An electron in a layer with a Coulomb-like wall potential, an electric field, a magnetic field and a Robin wall: Temple and Lehmann bounds

In effective atomic units, H = −½ d²/dz² + 1/z + z + 0.125z² acts in the 1D continuum region 0 < z < 2, with ψ = 0 at z = 0 and ∂ψ/∂z = −½ψ at z = 2. The electric force is 1, towards the left wall. A magnetic field B = 0.5 lies in the plane of the walls, and the momentum along them centres its parabola at z = 0. Enclose E, the lowest level.

Bounds, including intermediate ones, are rounded outwards (lower ones down, upper ones up). Gaps and percentages come from the printed numbers.

If E < ρ ≤ E₂, the second level, then (H − E)(H − ρ) ≥ 0. That gives Temple's E ≥ ⟨H⟩ − variance/(ρ − ⟨H⟩) whenever ⟨H⟩ < ρ. Since 1/z + z + 0.125z² ≥ 2.11, and the second level without it is at least 3.017, E₂ ≥ 5.127. Rounding down, take ρ = 5.1.

Put z = 2x and write ψ = f(x). On 0 < x < 1,
  Hf = [−x f″ + (4 + 16x² + 4x³)f]/(8x).
The measure is dx, and f needs f(0) = 0 and f′(1) = −f(1). The first three basis functions are
  f₁ = 3x − 2x²,  Hf₁ = 2 − x + 6x² − (5/2)x³ − x⁴
  f₂ = 4x² − 3x³,  Hf₂ = −1 + (17/4)x − (3/2)x² + 8x³ − 4x⁴ − (3/2)x⁵
  f₃ = 5x³ − 4x⁴,  Hf₃ = −(15/4)x + (17/2)x² − 2x³ + 10x⁴ − (11/2)x⁵ − 2x⁶
i, j | ⟨fᵢ, fⱼ⟩ | ⟨fᵢ, Hfⱼ⟩ | ⟨Hfᵢ, Hfⱼ⟩
1, 1 | 4/5 | 167/70 | 18853/2520
1, 2 | 3/5 | 71/40 | 12967/2520
2, 2 | 17/35 | 43/28 | 287209/55440
1, 3 | 10/21 | 3583/2520 | 39971/9240
2, 3 | 17/42 | 1679/1260 | 43889/9240
3, 3 | 22/63 | 5659/4620 | 98909/20592

Alone, f₁ has ⟨H⟩ = 167/56 ≈ 2.9821 and variance 0.4585. Subtracting 0.4585/2.118 ≈ 0.2165 gives E ≥ 2.765.
The 2×2 secular equation 2240ε² − 20176ε + 40231 = 0 has roots 2.9798 and 6.0274 (rounded up), so E ≤ 2.9798. Lehmann's vector, which maximizes the Temple bound, is near
  f = f₁ + f₂ = 3x + 2x² − 3x³,
  Hf = 1 + (13/4)x + (9/2)x² + (11/2)x³ − 5x⁴ − (3/2)x⁵,
with ⟨H⟩ = 523/174 ≈ 3.0057 and variance 0.1995. Subtracting 0.1995/2.094 ≈ 0.0953 gives E ≥ 2.9104.
The 3×3 secular equation 15840ε³ − 335448ε² + 1987803ε − 3354040 = 0 has roots 2.9562, 5.7380 and 12.484 (rounded up), so E ≤ 2.9562. Lehmann's vector is near
  f = 4f₁ + 9f₂ − 6f₃ = 12x + 28x² − 57x³ + 24x⁴,
  Hf = −1 + (227/4)x − (81/2)x² + 74x³ − 100x⁴ + (39/2)x⁵ + 12x⁶,
with ⟨H⟩ = 565019/191004 ≈ 2.95815 and variance 0.007769. Subtracting 0.007769/2.142 ≈ 0.00363 gives E ≥ 2.95452.

More polynomials close the gap, which is given relative to Δ = E₂ − E ≈ 2.69:
functions | Ritz upper | Temple with Ritz's vector | Lehmann lower | gap/Δ | seconds
1 | 2.99 | 2.76 | 2.76 | 0.086 | 0.002
2 | 2.980 | 2.815 | 2.918 | 0.023 | 0.002
3 | 2.9562 | 2.9541 | 2.9546 | 5.9e-4 | 0.003
4 | 2.9561 | 2.9530 | 2.9546 | 5.6e-4 | 0.004
6 | 2.9559772 | 2.9559711 | 2.9559747 | 9.3e-7 | 0.006
8 | 2.95597713177 | 2.95597713089 | 2.95597713113 | 2.4e-10 | 0.01

The lower bound that each floor gives, with three functions (the last is min Hψ/ψ for a polynomial with one node):
floor | ρ | Lehmann
potential's minimum | 5.127 | 2.95467
local energy | 5.64 | 2.95529
At ρ = 5.1, raising the lower bound from 2.9546 to 2.95597713113 closes 86% of the 3-function gap.

The lowest level of H + gz is concave in g, with slope ⟨z⟩. Local-energy bounds put it above 2.968845 at g = 0.01, above 2.943095 at g = −0.01 and below 2.955978 at g = 0. The two chords give 1.2867 ≤ ⟨z⟩ ≤ 1.2883.